Bounds on the magnetization curve of the spin-1/2 Heisenberg antiferromagnet on the pendant-spin star lattice, J = (1, 1, 1)

Spins 1/2 sit on the infinite star lattice with one extra site hanging from every site. Its 2D cell has twelve sites (A1 to A6, B1 to B6), and A6(0,−1) is A6 shifted by (0,−1) cells. Each cell's 15 bonds form three symmetry classes:
class 1, J₁ = 1: A1–A2, A1–A4, A2–A4, A3–A5, A3–A6, A5–A6 (making triangles)
class 2, J₂ = 1: A1–A6(0,−1), A2–A3, A4–A5(−1,0) (making dimers)
class 3, J₃ = 1: A1–B3, A2–B1, A3–B2, A4–B4, A5–B5, A6–B6 (to the pendant sites, making dimers)
H = Σ J Sᵢ·Sⱼ − h Σ Sᶻᵢ counts each bond once, with ħ = 1. Bound the ground-state energy per site e at every h ≥ 0, and the field h* at which all spins become polarized.

Decimal bounds and ranges are rounded outwards (lower ends down, upper ends up). Gaps come from the rounded bounds.

Let c₁, c₂, c₃ be the mean of ⟨S·S⟩ over each class, and m that of ⟨Sᶻ⟩, which by site letter is m = (1/2)m(A) + (1/2)m(B). Then e = (1/2)c₁ + (1/4)c₂ + (1/2)c₃ − hm. A piece with total spin T has Tᶻ ≤ T, so any rising line under its levels, plotted against T, is an operator inequality in Tᶻ. Averaged over the piece's symmetry copies, it holds for these means in any state. S₁, S₂, … are a piece's spins as listed, and a sum of spins shares its letter with its quantum number.

The bond A1–A2 has levels −3/4, 1/4 at T = 0, 1, so c₁ ≥ max[−3/4, 2m(A) − 3/4].
The bond A1–A6(0,−1) likewise gives c₂ ≥ max[−3/4, 2m(A) − 3/4].
The bond A1–B3 likewise gives c₃ ≥ max[−3/4, m(A) + m(B) − 3/4].
(a) On the triangle {A1, A2, A4}, T = S₁+S₂+S₃ gives S₁·S₂ + S₁·S₃ + S₂·S₃ = (1/2)T(T+1) − 9/8. Its lowest level for each T is −3/4, 3/4 at T = 1/2, 3/2, and Tᶻ averages to 3m(A). So
  3c₁ ≥ max[−3/4, (9/2)m(A) − 3/2].
(b) On the 5-site piece {A1, B3, A6(0,−1), A2, A4}, K = S₄+S₅, L = S₂+S₃+K and T = S₁+L give 2S₁·L + S₄·S₅ = T(T+1) − L(L+1) + (1/2)K(K+1) − 3/2. Its lowest level for each T is −11/4, −11/4, 9/4 at T = 1/2, 3/2, 5/2, and Tᶻ averages to 4m(A) + m(B). So
  5c₁ + 2c₂ + 2c₃ ≥ max[−11/4, 20m(A) + 5m(B) − 41/4].

Minimizing e under these, with c₁ ≤ 1/4, c₂ ≤ 1/4, c₃ ≤ 1/4, |m(A)| ≤ 1/2 and |m(B)| ≤ 1/2, gives a broken line:
h | optimal c₁, c₂, c₃ | optimal m(A), m(B) | e ≥
0 to 3/5 | 1/20, −3/4, −3/4 | 0, 0 | −43/80
3/5 to 4/5 | −3/20, −3/4, −1/4 | 0, 1/2 | −31/80 − (1/4)h
4/5 to 2 | −1/4, −7/12, −1/6 | 1/12, 1/2 | −17/48 − (7/24)h
2 to 7/2 | −1/4, −5/12, −1/12 | 1/6, 1/2 | −13/48 − (1/3)h
above 7/2 | 1/4, 1/4, 1/4 | 1/2, 1/2 | 5/16 − (1/2)h
As e is concave in h, and its slope is at least −1/2, only the corners need proof, each by a positive combination of the inequalities:
  h = 0: e = (1/20)c₂ + (3/10)c₃ + (1/10)(5c₁ + 2c₂ + 2c₃) ≥ −3/80 − 9/40 − 11/40 = −43/80
  h = 3/5: e = (1/20)c₂ + (3/10)(c₃ − m(A) − m(B)) + (1/10)(5c₁ + 2c₂ + 2c₃) ≥ −3/80 − 9/40 − 11/40 = −43/80
  h = 4/5: e = (1/10)(−m(B)) + (1/20)(c₂ − 2m(A)) + (3/10)(c₃ − m(A) − m(B)) + (1/10)(5c₁ + 2c₂ + 2c₃) ≥ −1/20 − 3/80 − 9/40 − 11/40 = −47/80
  h = 2: e = (1/2)(−m(B)) + (1/4)(c₂ − 2m(A)) + (1/2)(c₃ − m(A) − m(B)) + (1/2)c₁ ≥ −1/4 − 3/16 − 3/8 − 1/8 = −15/16
  h = 7/2: e = (5/4)(−m(B)) + (1/4)(c₂ − 2m(A)) + (1/2)(c₃ − m(A) − m(B)) + (1/4)(2c₁ − 3m(A)) ≥ −5/8 − 3/16 − 3/8 − 1/4 = −23/16

Trial states give upper bounds. In the cone state the spins have azimuth 0° at A1, 120° at A2, 300° at A3, 240° at A4, 60° at A5, 180° at A6, 300° at B1, 120° at B2, 180° at B3, 60° at B4, 240° at B5, 0° at B6 in every cell, and one polar angle θ. So e ≤ −(1/4) sin²θ + (5/16) cos²θ − (1/2)h cos θ, which is least at cos θ = (4/9)h, up to 1.
State 1 has each class-3 bond at its lowest level with T = Tᶻ = 0: c₁ = 0, c₂ = 0, c₃ = −3/4 and m = 0, so e ≤ −3/8.
State 2 has each class-2 bond at its lowest level with T = Tᶻ = 0, and the other spins up: c₁ = 0, c₂ = −3/4, c₃ = 0 and m = 1/4, so e ≤ −3/16 − (1/4)h.
State 3 has each class-1 triangle at its lowest level with T = Tᶻ = 1/2, shared equally by its sites, and the other spins up: c₁ = −1/4, c₂ = 1/36, c₃ = 1/12 and m = 1/3, so e ≤ −11/144 − (1/3)h.
State 4 has all spins up: c₁ = 1/4, c₂ = 1/4, c₃ = 1/4 and m = 1/2, so e ≤ 5/16 − (1/2)h.

The pieces are added one at a time below. Gaps are relative to 0.375, the size of the trial energy at h = 0. The last column is what the inequalities allow once e is at most the trial energy, before that is rounded.
h | e ≥ from bonds | with (a) | with (b) | e ≤ | gap | m over its saturated value
0 | −0.938 | −0.688 | −0.538 | −0.375 (state 1) | 43% | ≤ 0.54
0.5 | −0.938 | −0.688 | −0.538 | −0.375 (state 1) | 43% | ≤ 0.71
1 | −0.938 | −0.688 | −0.646 | −0.437 (state 2) | 56% | ≤ 0.80
1.5 | −1.063 | −0.813 | −0.792 | −0.576 (state 3) | 58% | 0.08 to 0.87
2 | −1.188 | −0.938 | −0.938 | −0.743 (state 3) | 52% | 0.29 to 0.93
2.5 | −1.313 | −1.105 | −1.105 | −0.937 (state 4) | 45% | 0.42 to 1.00
3 | −1.438 | −1.271 | −1.271 | −1.187 (state 4) | 22% | 0.54 to 1.00

Above h = 7/2 the lower bound equals the polarized state's energy, so h* ≤ 7/2. The cone is lower than that state up to h = 9/4. Small tilts εu, with u = 5, 0, 0, −5, 5, −5, 0, 0, −1, 1, −1, 1 on A1, A2, A3, A4, A5, A6, B1, B2, B3, B4, B5, B6, do better. As Σ(uᵢ − uⱼ)² is 300, 200 and 144 by class, they change a cell's energy by ε²/2 times hΣSᵢuᵢ² − ΣJSᵢSⱼ(uᵢ − uⱼ)² = 52h − 161, which is negative for h < 161/52. So 3.096 ≤ h* ≤ 3.500.